An exciton in a dielectric quantum well

Both carriers lie in the midplane of a slab of width L = 0.25, with 7/3 times its surroundings' permittivity, so v = 1/r + 2Σ 0.4ⁿ/√(r² + 0.0625n²) over n ≥ 1. In excitonic units the relative motion in the continuum plane has H = −½∇² + V, with V = −v. Enclose E, the second level with angular momentum m = 2.

Bounds are rounded outwards (lower ones down, upper ones up), and coefficients so as to lower each tangent and raise the parabola. Gaps and percentages come from the printed numbers.

On radial functions, with measure r dr, H = −½(d²/dr² + (1/r)d/dr) + 2/r² + V. Near 0, v ≈ 1/r + 4.087, and far out v ≈ (7/3)/r − (35/216)/r³. Since V ≥ −(7/3)/r, the Coulomb level with one node, n = 7/2, gives E ≥ −(7/3)²/(2·3.5²) = −2/9. V is convex in 1/r, so it lies above its tangent at r = 5.2, −0.0023 − 2.317/r. Hence E ≥ −0.0023 − 2.317²/(2·3.5²) ≥ −0.2215. V is concave in r², so it lies below the parabola −0.3495 + 0.001165r² that touches at r = 10. Its frequency is ω = √0.00233, so E ≤ −0.3495 + 5ω ≤ −0.1081.

Some values, each from the unrounded v:
r | r·v | V | tangent | parabola
0.2 | 1.67 | −8.33 | −11.6 | −0.349
0.7 | 2.15 | −3.07 | −3.31 | −0.349
2 | 2.30 | −1.15 | −1.16 | −0.345
4 | 2.32 | −0.581 | −0.582 | −0.331
5 | 2.33 | −0.465 | −0.466 | −0.320
7 | 2.33 | −0.333 | −0.333 | −0.292
10 | 2.33 | −0.233 | −0.234 | −0.233
20 | 2.33 | −0.117 | −0.118 | 0.117
40 | 2.33 | −0.0583 | −0.0602 | 1.51

Temple's E ≥ ⟨H⟩ − variance/(ρ − ⟨H⟩) needs a floor ρ under all but two levels of m = 2. The tangent at r = 8.6, with n = 9/2, gives −0.0006 − 2.327²/(2·4.5²) ≥ −0.1344. That is used as ρ.

Lehmann's and Ritz's bounds from r² (1 + (α − 0.4)r)exp(−αr), with a geometric sequence of α chosen afresh in each row. The moments (uncertified) are Ritz's, and the variance is that of the mixture with the highest Temple bound. Gaps are relative to the binding at the best upper bound.
functions | first α | ratio | ⟨r⟩ | ⟨v⟩ | variance | lower | upper | gap/binding | seconds, given the α
2 | 0.54 | 2 | 7.55 | 0.406 | 5.0e-4 | −0.2233 | −0.2171 | 0.028 | 0.01
3 | 0.54 | 2 | 7.48 | 0.417 | 4.9e-5 | −0.21807 | −0.21746 | 0.0028 | 0.01
4 | 0.6 | 1.5 | 7.32 | 0.425 | 3.0e-5 | −0.21801 | −0.21775 | 0.0012 | 0.01
6 | 0.4 | 1.5 | 7.23 | 0.428 | 1.1e-6 | −0.2178355 | −0.2178275 | 3.7e-5 | 0.01
9 | 0.5 | 1.3 | 7.22 | 0.429 | 8.6e-8 | −0.21783093 | −0.21783066 | 1.2e-6 | 0.02
13 | 0.3 | 1.3 | 7.22 | 0.429 | 3.9e-9 | −0.217830730 | −0.217830689 | 1.9e-7 | 0.03

So −0.217830730 ≤ E ≤ −0.217830689. Half of the variance comes from r < 0.86 with two functions, and from r < 7.4 with 13. Relative to the binding energy, the earlier lower bounds fall short of the best upper one by 2.0% (Coulomb) and 1.7% (tangent).

Varying L:
L | tangent | parabola | lower | upper
0.0875 | −0.2223 | −0.1083 | −0.22152 | −0.22150
0.175 | −0.2219 | −0.1083 | −0.21978 | −0.21976
0.25 | −0.2215 | −0.1081 | −0.21784 | −0.21783
0.35 | −0.2204 | −0.1084 | −0.21494 | −0.21493
0.7 | −0.2153 | −0.1078 | −0.20431 | −0.20430